Borromean windows of AAABC and its parts, in Morse wells

Particles move in the three-dimensional continuum at zero total momentum, with H = Σkᵢpᵢ² + gΣxᵢⱼ v(rᵢⱼ), p = −i∇ and v(r) = exp(−2r) − exp(−r). Here k = ħ²/2m is 1/3 for A, 1/3 for B and 1 for C, and x is 1 for AA, 1 for AB, 1.7 for AC and 2 for BC. Like particles are bosons. For AAA, AAB, AAC, ABC, AAAB, AAAC, AABC and AAABC, numbered as written, bound the critical g above which H has negative spectrum. Which can be bound while none of their parts is?

Bounds are rounded outwards (lower ones down, upper ones up), which can only narrow a proved window. The table's ratios come from the printed bounds, and are also rounded outwards.

Counting nodes at zero energy shows that p² + gv first binds at g₀ ∈ [1.8283, 1.8284]. So a pair binds at g₀(kᵢ + kⱼ)/x, which is in [1.218, 1.219] for AA, [1.218, 1.219] for AB, [1.433, 1.435] for AC and [1.218, 1.219] for BC.
If the kinetic energy T is at least Σaᵢⱼpᵢⱼ², with each pᵢⱼ conjugate to rᵢⱼ, then H ≥ 0 for g ≤ g₀ min(a/x). The naive shares (kᵢ + kⱼ)/(number of bodies − 1) drop each pair's overall motion, and Hall and Post's (kᵢ + kⱼ)(mᵢ + mⱼ)/Σm do not. Better still, take a simplex with squared edges Dᵢⱼ, put (Dⱼₗ − Dᵢₗ)/2Dᵢⱼ of each spectator's pₗ into pᵢⱼ, match T whenever pᵢ = −pⱼ and the rest vanish, and tune D until a is nearly proportional to x. Shares and their equations are exact rationals, used unrounded, and decimals of a/x are rounded down. In the other direction, a trial state has negative energy above g = ⟨T⟩/⟨−Σxv⟩.

AAA. For AA, the naive a/x = 1/3 gives 0.609, and Hall and Post's 4/9 gives 0.812. A Gaussian with ⟨r²⟩ ≈ 19.4 has ⟨T⟩ ≤ 0.1544 and ⟨Σxv⟩ ≤ −0.1280, so its energy is negative from g = 1.207.

AAB. For AA and AB, the naive a/x = (1/3, 1/3) gives 0.609, and Hall and Post's (4/9, 4/9) gives 0.812. Edges D₁₂ = 1 and D₁₃ = 1 give p₁₂ = (p₁ − p₂)/2 and p₁₃ = (p₁ − p₃)/2. Matching needs
a₁₂ + (1/2) a₁₃ = 2/3
(1/4) a₁₂ + (5/4) a₁₃ = 2/3
so T = (4/9) p₁₂² + (4/9) (p₁₃² + p₂₃²). Now a/x ≥ (4/9, 4/9), and nothing binds up to 0.812. A Gaussian with ⟨r²⟩ ≈ (19.4, 19.4) has ⟨T⟩ ≤ 0.1544 and ⟨Σxv⟩ ≤ −0.1280, so its energy is negative from g = 1.207.

AAC. For AA and AC, the naive a/x = (1/3, 0.3921) gives 0.609, and Hall and Post's (4/7, 0.4481) gives 0.819. Edges D₁₂ = 13 and D₁₃ = 20 give p₁₂ = (p₁ − p₂)/2 and p₁₃ = (p₁ − p₃)/2 + (7/40)p₂. Matching needs
a₁₂ + 0.2113 a₁₃ ≈ 0.6667
(1/4) a₁₂ + 1.4556 a₁₃ ≈ 1.333
so T ≈ 0.4910 p₁₂² + 0.8317 (p₁₃² + p₂₃²). Now a/x ≥ (0.4909, 0.4892), and nothing binds up to 0.894. A Gaussian with ⟨r²⟩ ≈ (15.2, 21.6) has ⟨T⟩ ≤ 0.2462 and ⟨Σxv⟩ ≤ −0.1843, so its energy is negative from g = 1.336.

ABC. For AB, AC and BC, the naive a/x = (1/3, 0.3921, 1/3) gives 0.609, and Hall and Post's (4/7, 0.4481, 8/21) gives 0.696. Edges D₁₂ = 36, D₁₃ = 53 and D₂₃ = 50 give p₁₂ = (p₁ − p₂)/2 − (1/24)p₃, p₁₃ = (p₁ − p₃)/2 + (7/53)p₂ and p₂₃ = (p₂ − p₃)/2 + (17/100)p₁. Matching needs
a₁₂ + 0.1354 a₁₃ + 0.1089 a₂₃ ≈ 0.6667
0.2934 a₁₂ + a₁₃ + 0.4489 a₂₃ ≈ 1.333
0.2101 a₁₂ + 0.3995 a₁₃ + a₂₃ ≈ 1.333
so T ≈ 0.4600 p₁₂² + 0.7838 p₁₃² + 0.9236 p₂₃². Now a/x ≥ (0.4599, 0.4610, 0.4617), and nothing binds up to 0.840. A Gaussian with ⟨r²⟩ ≈ (15.6, 21.8, 20.5) has ⟨T⟩ ≤ 0.2484 and ⟨Σxv⟩ ≤ −0.1979, so its energy is negative from g = 1.256.

AAAB. For AA and AB, the naive a/x = (2/9, 2/9) gives 0.406, and Hall and Post's (1/3, 1/3) gives 0.609. Edges D₁₂ = 1 and D₁₄ = 1 give p₁₂ = (p₁ − p₂)/2 and p₁₄ = (p₁ − p₄)/2. Matching needs
(3/2) a₁₂ + (1/2) a₁₄ = 2/3
(1/2) a₁₂ + (3/2) a₁₄ = 2/3
so T = (1/3) (p₁₂² + p₁₃² + p₂₃²) + (1/3) (p₁₄² + p₂₄² + p₃₄²). Now a/x ≥ (1/3, 1/3), and nothing binds up to 0.609. A Gaussian with ⟨r²⟩ ≈ (19.4, 19.4) has ⟨T⟩ ≤ 0.2316 and ⟨Σxv⟩ ≤ −0.2560, so its energy is negative from g = 0.905.

AAAC. For AA and AC, the naive a/x = (2/9, 0.2614) gives 0.406, and Hall and Post's (2/5, 0.3137) gives 0.573. Edges D₁₂ = 19 and D₁₄ = 29 give p₁₂ = (p₁ − p₂)/2 and p₁₄ = (p₁ − p₄)/2 + (5/29)(p₂ + p₃). Matching needs
(3/2) a₁₂ + 0.2146 a₁₄ ≈ 0.6667
(1/2) a₁₂ + 1.9043 a₁₄ ≈ 1.333
so T ≈ 0.3577 (p₁₂² + p₁₃² + p₂₃²) + 0.6063 (p₁₄² + p₂₄² + p₃₄²). Now a/x ≥ (0.3576, 0.3566), and nothing binds up to 0.651. A Gaussian with ⟨r²⟩ ≈ (16.1, 22.8) has ⟨T⟩ ≤ 0.3293 and ⟨Σxv⟩ ≤ −0.3380, so its energy is negative from g = 0.975.

AABC. For AA, AB, AC and BC, the naive a/x = (2/9, 2/9, 0.2614, 2/9) gives 0.406, and Hall and Post's (2/5, 2/5, 0.3137, 4/15) gives 0.487. Edges D₁₂ = 53, D₁₃ = 52, D₁₄ = 77 and D₃₄ = 74 give p₁₂ = (p₁ − p₂)/2, p₁₃ = (p₁ − p₃)/2 − (1/104)p₂ − (3/104)p₄, p₁₄ = (p₁ − p₄)/2 + (12/77)p₂ + (1/7)p₃ and p₃₄ = (p₃ − p₄)/2 + (25/148)(p₁ + p₂). Matching needs
a₁₂ + 0.5194 a₁₃ + 0.2369 a₁₄ ≈ 0.6667
(1/4) a₁₂ + 1.2405 a₁₃ + 0.1277 a₁₄ + 0.1096 a₃₄ ≈ 0.6667
(1/4) a₁₂ + 0.2800 a₁₃ + 1.4301 a₁₄ + 0.4475 a₃₄ ≈ 1.333
0.4440 a₁₃ + (81/98) a₁₄ + a₃₄ ≈ 1.333
so T ≈ 0.3484 p₁₂² + 0.3454 (p₁₃² + p₂₃²) + 0.5862 (p₁₄² + p₂₄²) + 0.6955 p₃₄². Now a/x ≥ (0.3484, 0.3454, 0.3448, 0.3477), and nothing binds up to 0.630. A Gaussian with ⟨r²⟩ ≈ (16.6, 16.2, 22.6, 21.7) has ⟨T⟩ ≤ 0.3321 and ⟨Σxv⟩ ≤ −0.3521, so its energy is negative from g = 0.944.

AAABC. For AA, AB, AC and BC, the naive a/x = (1/6, 1/6, 0.1960, 1/6) gives 0.304, and Hall and Post's (4/13, 4/13, 0.2413, 8/39) gives 0.375. Edges D₁₂ = 68, D₁₄ = 67, D₁₅ = 99 and D₄₅ = 96 give p₁₂ = (p₁ − p₂)/2, p₁₄ = (p₁ − p₄)/2 − (1/134)(p₂ + p₃) − (3/134)p₅, p₁₅ = (p₁ − p₅)/2 + (31/198)(p₂ + p₃) + (29/198)p₄ and p₄₅ = (p₄ − p₅)/2 + (1/6)(p₁ + p₂ + p₃). Matching needs
(3/2) a₁₂ + 0.5150 a₁₄ + 0.2359 a₁₅ ≈ 0.6667
(1/2) a₁₂ + 1.4852 a₁₄ + 0.1252 a₁₅ + (1/9) a₄₅ ≈ 0.6667
(1/2) a₁₂ + 0.2733 a₁₄ + 1.8622 a₁₅ + (4/9) a₄₅ ≈ 1.333
0.6843 a₁₄ + 1.2537 a₁₅ + a₄₅ ≈ 1.333
so T ≈ 0.2766 (p₁₂² + p₁₃² + p₂₃²) + 0.2745 (p₁₄² + p₂₄² + p₃₄²) + 0.4682 (p₁₅² + p₂₅² + p₃₅²) + 0.5585 p₄₅². Now a/x ≥ (0.2765, 0.2745, 0.2753, 0.2792), and nothing binds up to 0.501. A Gaussian with ⟨r²⟩ ≈ (17.0, 16.7, 23.3, 22.5) has ⟨T⟩ ≤ 0.4125 and ⟨Σxv⟩ ≤ −0.5485, so its energy is negative from g = 0.753.

Sums of correlated Gaussians (their number and time in brackets) give upper bounds. The last column is the critical g relative to the g at which one of the cluster's pairs first binds, so it is at most 1.
cluster | critical g ≥ | ≤, small basis | ≤, large basis | ratio
AAA | 0.812 | 0.973 (8, 0.3 s) | 0.972 (32, 4.5 s) | [0.666, 0.799]
AAB | 0.812 | 0.978 (8, 0.2 s) | 0.972 (32, 1.9 s) | [0.666, 0.799]
AAC | 0.894 | 1.078 (8, 0.2 s) | 1.071 (32, 1.5 s) | [0.733, 0.880]
ABC | 0.840 | 1.021 (8, 0.09 s) | 1.008 (32, 0.9 s) | [0.689, 0.828]
AAAB | 0.609 | 0.781 (6, 0.4 s) | 0.775 (28, 7.5 s) | [0.499, 0.637]
AAAC | 0.651 | 0.837 (6, 0.3 s) | 0.830 (28, 8.0 s) | [0.534, 0.682]
AABC | 0.630 | 0.812 (10, 0.4 s) | 0.805 (48, 8.0 s) | [0.516, 0.661]
AAABC | 0.501 | 0.670 (6, 0.7 s) | 0.662 (28, 14 s) | [0.410, 0.544]
AAA is bound with no bound part for 0.972 < g ≤ 1.218. AAB is bound with no bound part for 0.972 < g ≤ 1.218. AAC is bound with no bound part for 1.071 < g ≤ 1.218. ABC is bound with no bound part for 1.008 < g ≤ 1.218. AAAB is bound with no bound part for 0.775 < g ≤ 0.812. AAAC has negative spectrum before any pair does, but AAA is only excluded up to 0.812, so which of them binds first is undecided. AABC is bound with no bound part for 0.805 < g ≤ 0.812. AAABC has negative spectrum before any pair does, but AAAB is only excluded up to 0.609, so which of them binds first is undecided.